A ground-state bootstrap for a spin-½ chain with XYY, XZ and Z terms

Each site n ∈ ℤ has a spin ½, with Pauli matrices Xₙ, Yₙ, Zₙ, and

H = Σₙ [−XₙYₙ₊₁Yₙ₊₂ − 0.5 XₙZₙ₊₁ + Zₙ].

Without a trial state, bound ⟨Zₙ⟩ and the energy per site, e, in every translation-invariant ground state.

Bounds are rounded outwards (lower ones down, upper ones up). Widths and percentages come from the printed bounds.

A ground state is stationary and no local operator A can lower its energy, so ⟨[H, A]⟩ = 0 and ⟨A†[H, A]⟩ ≥ 0. Here

[H, Xₙ] = 2i(Yₙ − 0.5Xₙ₋₁Yₙ + Xₙ₋₂Yₙ₋₁Zₙ + Xₙ₋₁ZₙYₙ₊₁),
[H, Yₙ] = 2i(−Xₙ + 0.5Xₙ₋₁Xₙ − 0.5ZₙZₙ₊₁ − ZₙYₙ₊₁Yₙ₊₂),
[H, Zₙ] = 2i(0.5YₙZₙ₊₁ − Xₙ₋₂Yₙ₋₁Xₙ − Xₙ₋₁XₙYₙ₊₁ + YₙYₙ₊₁Yₙ₊₂).

A semidefinite program over locally translation-invariant density matrices on four spins gives only ⟨Zₙ⟩ ≥ −1. Each line adds one equation, or the real part of one inequality, rescaled and with its strings translated to the origin. It was picked for its gain and brevity, from up to 12 violated ones tried at that step. Its value at the previous optimum and the program's new bound follow. Any last steps that gained almost nothing are left out.
- A = Y₁X₂X₃: ⟨Y₁Y₃ + 2X₁X₂X₃ − 2Y₁X₂Y₃ − 2Y₁Y₂X₃ − 2Z₁Z₂Z₃ − 2X₁Z₃X₄ − 2Y₁Z₃Y₄ − X₁X₂X₃X₄⟩ = 0 (was 2.00), and now ⟨Zₙ⟩ ≥ −0.906.
- A = Y₁: ⟨2X₁ − X₁X₂ + Z₁Z₂ + 2Z₁Y₂Y₃⟩ = 0 (was 0.78), and now ⟨Zₙ⟩ ≥ −0.877.
- A = Y₁Z₂X₃: ⟨Z₁X₃ + 2X₁Z₂X₃ − 2Y₁Z₂Y₃ + 2Z₁X₂Z₃ + 2X₁X₃X₄ − X₁X₂Z₃X₄⟩ = 0 (was −1.15), and now ⟨Zₙ⟩ ≥ −0.860.

Starting afresh from ⟨Zₙ⟩ ≤ 1:
- A = X₁X₂ − 2iY₁X₂ − Y₁Y₂: ⟨2X₁ − 16Z₁ + 4X₁Z₂ − 8Z₁Z₂ + X₁Z₃ + 8X₁Y₂Y₃ + 2X₁Z₂Z₃ + 2Y₁X₂Y₃⟩ ≥ 8 (was −24.00), and now ⟨Zₙ⟩ ≤ 0.126.
- A = X₂ − iY₂ − Z₁X₂: ⟨2X₁ − 2Z₁ + 3X₁Z₂ + 4Z₁Z₂ + 8X₁Y₂Y₃⟩ ≥ 4 (was 2.64), and now ⟨Zₙ⟩ ≤ 0.105.
- A = Y₁Z₂X₃: ⟨Z₁X₃ + 2X₁Z₂X₃ − 2Y₁Z₂Y₃ + 2Z₁X₂Z₃ + 2X₁X₃X₄ − X₁X₂Z₃X₄⟩ = 0 (was 1.21), and now ⟨Zₙ⟩ ≤ 0.079.
- A = Y₁X₂: ⟨2X₁X₂ − 2Y₁Y₂ − 2X₁Z₃ − X₁X₂X₃⟩ = 0 (was −0.53), and now ⟨Zₙ⟩ ≤ 0.060.

Starting afresh from e ≤ 1.290:
- A = X₂ − 2X₁X₂ + 2iX₁Y₂: ⟨16X₁ − 38Z₁ + 29X₁Z₂ − 8Y₁Y₂ − 16Z₁Z₂ + 44X₁Y₂Y₃ − 8X₁Z₂X₃ + 8X₁Z₂Z₃ + 16X₁Y₂Y₃Z₄⟩ ≥ 20 (was −82.06), and now e ≤ 0.107.
- A = 2X₁ − 2iY₁ − iZ₁Y₂: ⟨2X₁ − 18Z₁ + 4X₁X₂ + 9X₁Z₂ + 4Y₁Y₂ + 30X₁Y₂Y₃ + 2X₁Z₂Z₃ − 8X₁Y₂Y₄ − 4X₁Y₂Z₃Y₄ + 4X₁Z₂Y₃Y₄⟩ ≥ 16 (was −7.04), and now e ≤ −0.183.
- A = X₁X₂ − 2iY₁X₂ − 2Y₁Y₂: ⟨2X₁ − 26Z₁ + 7X₁Z₂ − 12Z₁Z₂ + 2X₁Z₃ + 14X₁Y₂Y₃ + 4X₁Z₂Z₃ + 4Y₁X₂Y₃⟩ ≥ 12 (was −0.67), and now e ≤ −0.331.

The state may be averaged over complex conjugation and over the Pauli strings that commute with H, which settles many equations. With the remaining ones that fit the window (for single strings A within it), and the inequalities of all A on k adjacent spins, the bounds are as follows. Widths are those of e, relative to the estimate |e| ≈ 1.23378 from the trial state below.

spins | k | equations | ⟨Zₙ⟩ | e | width / |e| | time
3 | 1 | 2 | −0.924 to 0.470 | −1.496 to −0.347 | 93% | 0.08 s
4 | 2 | 8 | −0.858 to −0.222 | −1.269 to −0.878 | 32% | 0.2 s
5 | 3 | 32 | −0.845 to −0.733 | −1.2394 to −1.159 | 6.5% | 1 s
6 | 3 | 129 | −0.842 to −0.754 | −1.2394 to −1.166 | 5.9% | 23 s

A matrix-product state of bond dimension 32 has ⟨Zₙ⟩ = −0.8392 and proves e ≤ −1.23378. On five spins:

conditions | ⟨Zₙ⟩
equations only | −0.845 to 0.775
equations, k = 1 | −0.845 to 0.022
equations, k = 2 | −0.845 to −0.458
equations, k = 3 | −0.845 to −0.733
e ≤ −1.23378 only | −0.874 to −0.770
equations, k = 3, e ≤ −1.23378 | −0.844 to −0.815

On five spins positivity alone gives e ≥ −1.2394, and commutators add nothing to these digits. Without a trial state, the best bounds are −0.842 ≤ ⟨Zₙ⟩ ≤ −0.754 and −1.2394 ≤ e ≤ −1.166. They come from the first table's row for six spins. The programs' certificates are not printed.